Delsarte–Yudin and Cohn–Woo three-point bounds for 23 particles on the sphere S² with the Riesz repulsion 1/r²

N = 23 classical particles lie on the unit sphere in ℝ³, and r is the chord between two. The energy E sums 1/r² over all 253 pairs, and E₀ is its minimum.

Bounds are rounded outwards (lower ones down, upper ones up) after allowing for numerical error, which can move even a round value. The percentages that pairs and triples leave or close come from the printed bounds, and shares of the slack are rounded so that they add up.

With t = x·y = 1 − r²/2, a pair has f(t) = 1/(2 − 2t). The zonal polynomials of S² are P₁ = t, P₂ = (3t² − 1)/2, P₃ = (5t³ − 3t)/2, P₄ = (35t⁴ − 30t² + 3)/8, P₅ = (63t⁵ − 70t³ + 15t)/8, P₆ = (231t⁶ − 315t⁴ + 105t² − 5)/16, … By the addition theorem, each structure factor S_k = 1 + (2/23) Σ_pairs P_k(t) is a sum of squares. For h = Σ c_k P_k,
E = 264.5 c₀ − 11.5 h(1) + Σ_pairs (f − h) + 11.5 Σ_(k≥1) c_k S_k,
so E₀ ≥ 264.5 c₀ − 11.5 h(1) if h ≤ f and c₁, c₂, … ≥ 0.

Where should h touch f? The uniform moments are ⟨t^j⟩ = 0, 1/3, 0, 1/5, 0, 1/7, 0, 1/9, … If S₁ to S_m vanished, a particle's 22 partners would have Σ t^j = 23⟨t^j⟩ − 1 = −1, 20/3, −1, 18/5, −1, 16/7, −1, 14/9, … up to j = m. Rule m, the Gauss or Radau quadrature for these sums, puts w partners at each root t of a polynomial. As f's derivatives are nonnegative, its Hermite interpolant there is an h ≤ f. Each has c_k ≥ 0, and proves E₀ ≥ 11.5 Σ w f. The last column is the rule's own 1 + Σ w P_(m+1)(t), which no real configuration can make negative. All entries are calculated from the unrounded t and w.
m | polynomial | t (w) | f(t) | lower bound | S_(m+1)
1 | 22t + 1 | −1/22 (22) | 0.4783 | 120.9 | −9.9
2 | (t + 1)(63t − 17) | −1 (5.46), 0.270 (16.54) | 0.2500, 0.6848 | 145.9 | −10
3 | 57t² + 6t − 17 | −0.601 (10.86), 0.496 (11.14) | 0.3123, 0.9921 | 166.1 | −6.6
4 | (t + 1)(85t² − 22t − 17) | −1 (2.39), −0.336 (11.05), 0.595 (8.57) | 0.2500, 0.3742, 1.234 | 176.0 | −6.3
5 | 70t³ + 15t² − 36t − 3 | −0.794 (5.84), −0.082 (9.48), 0.661 (6.67) | 0.2787, 0.4623, 1.476 | 182.45 | −3.8
6 | (t + 1)(385t³ − 45t² − 165t + 9) | −1 (1.26), −0.627 (6.69), 0.054 (8.25), 0.689 (5.81) | 0.2500, 0.3074, 0.5286, 1.610 | 184.86 | −2.2
7 | 245t⁴ + 140t³ − 150t² − 60t + 9 | −0.899 (2.96), −0.491 (6.21), 0.119 (7.35), 0.699 (5.48) | 0.2633, 0.3355, 0.5677, 1.660 | 185.520 | 1.9
At m = 8, the rule has a root outside (−1, 1). Rule 7 has S₉ = 7.0, S₁₀ = −0.90, S₁₁ = −1.7, S₁₂ = 1.4, S₁₃ = −0.024. Imposing S_k ≥ 0 up to k = 24 gives 185.678.

For an explicit h of degree 5, round the nodes to −0.8, −0.8, −0.1, −0.1, 0.65, 0.65 (doubled where h is tangent). Calculated unrounded and shown to 5 decimals, f's divided differences are
order 0: 0.27778, 0.27778, 0.45455, 0.45455, 1.42857, 1.42857
order 1: 0.15432, 0.25253, 0.41322, 1.2987, 4.08163
order 2: 0.14029, 0.22957, 1.18064, 3.71058
order 3: 0.12754, 0.65591, 3.37325
order 4: 0.36439, 1.87403
order 5: 1.04113
h = 0.27778 + 0.15432(t + 0.8) + 0.14029(t + 0.8)² + 0.12754(t + 0.8)²(t + 0.1) + 0.36439(t + 0.8)²(t + 0.1)² + 1.04113(t + 0.8)²(t + 0.1)²(t − 0.65)
= 0.49718 + 0.4425t + 0.20406t² + 0.57522t³ + 1.56169t⁴ + 1.04113t⁵
= 0.87754 + 1.23384 P₁ + 1.02843 P₂ + 0.69281 P₃ + 0.35696 P₄ + 0.13221 P₅.
Here f − h = (t + 0.8)²(t + 0.1)²(t − 0.65)² f⁽⁶⁾(ξ)/720 ≥ 0, h(1) = 4.32179 and E₀ ≥ 182.4.

Could real particles follow rule 7? Call its shells A, B, C, D. The polynomials ℓ_a = Σ ℓ_ak P_k that are 1 on shell a and 0 on the others are 0.1028 − 0.4247 P₁ + 0.3287 P₂ − 0.6022 P₃, 0.344 − 0.1754 P₁ + 0.1821 P₂ + 1.3508 P₃, 0.2164 − 0.1949 P₁ − 1.2799 P₂ − 1.1119 P₃, 0.3368 + 0.795 P₁ + 0.7691 P₂ + 0.3633 P₃. Sums of their products would be uniform averages, so a pair in shell c, at t, would carry 23 Σ ℓ_ak ℓ_bk P_k(t)/n_k − ℓ_a(1)δ_bc − ℓ_b(1)δ_ac triangles with the other sides a and b, where n_k = 1, 3, 5, 7 counts harmonics. The table uses the unrounded t and ℓ, and takes each triangle on one of its sides.
ab on c | Gram determinant | count
AA on A | −2.876 | −0.012
AB on A | −1.649 | 0.044
AC on A | −0.437 | −0.094
AD on A | 0.025 | 2.023
BB on A | −0.722 | −0.184
BC on A | 0.042 | 3.02
BD on A | 0.079 | 3.331
CC on A | 0.138 | 4.282
CD on A | −0.46 | 0.141
DD on A | −1.662 | −0.012
BB on B | 0.042 | 1.824
BC on B | 0.562 | 1.928
BD on B | 0.367 | 1.546
CC on B | 0.717 | 1.677
CD on B | 0.175 | 2.304
DD on B | −0.696 | 0.045
CC on C | 0.961 | 1.536
CD on C | 0.503 | 1.67
DD on C | 0.126 | 1.808
DD on D | 0.218 | 2.013
The count is negative for AA on A, AC on A, BB on A and DD on A. The count is positive, although a negative determinant forbids the triangle, for AB on A, CD on A and DD on B.

For three distinct particles x, y, z let u = x·y, v = x·z, p = y·z − uv and q = (1 − u²)(1 − v²). The zonal polynomials of the azimuths about x become Q₀ = 1, Q₁ = p, Q₂ = 2p² − q, Q₃ = 4p³ − 3pq, Q₄ = 8p⁴ − 8p²q + q², Q₅ = 16p⁵ − 20p³q + 5pq², … Averaged over triples, M_k[i, j] = 21⟨u^i v^j Q_k⟩ + ⟨u^(i+j) (1 − u²)^k⟩ is positive semidefinite, by the same addition theorem, and the Gram determinant requires q ≥ p². A semidefinite program adds this up to total degree D, and interval arithmetic verifies its bound.
D | moments | nearest shells t (w) with w > 0.06, uncertified | lower bound | seconds
14 | 146 | …, −0.48 (4.7), −0.09 (0.5), 0.0003 (3.5), 0.21 (4), 0.7 (5.3) | 185.681 | 5.5
16 | 203 | …, −0.03 (3.1), 0.17 (4.6), 0.39 (0.3), 0.69 (3.3), 0.72 (2.1) | 185.794 | 13

The best of 1000 numerical descents has, numerically, the point group D3, 5 kinds of site (6 + 6 + 6 + 3 + 2) and the Delaunay coordinations 5 (×12), 6 (×11), with t from −1 to 0.750. Its verified energy gives 185.794 ≤ E₀ ≤ 186.404. Pairs alone leave 0.39% of the upper bound. Triples close 0.4% of that at D = 14 and 16.0% at D = 16, leaving 0.33%.

At D = 16 the gain over pairs (uncertified) falls to 94% without q ≥ p², 90% without M₀, 17% without M₁, 38% without M₂, 31% without M₃, 88% without M₄ and 84% without M₅. These tests don't cover the other constraints. S₁ to S₁₀ are 0, 0.00067, 0, 0.00061, 0, 0.0056, 0, 2.9, 4.6, 0 in the relaxed optimum (where 0 means under 10⁻⁴) and 0, 0.0012, 0.0028, 0.0099, 0.0046, 0.027, 0.21, 3.1, 3.3, 0.65 in the trial. On the trial, the certificate's slack comes from penalized triangles (62%), M₁ (7%), the S_k (7%), M₅ (6%) and smaller terms (18%). No pair's slack can exceed the gap, so interval bounds on it show that a ground state has every r ≥ 0.4.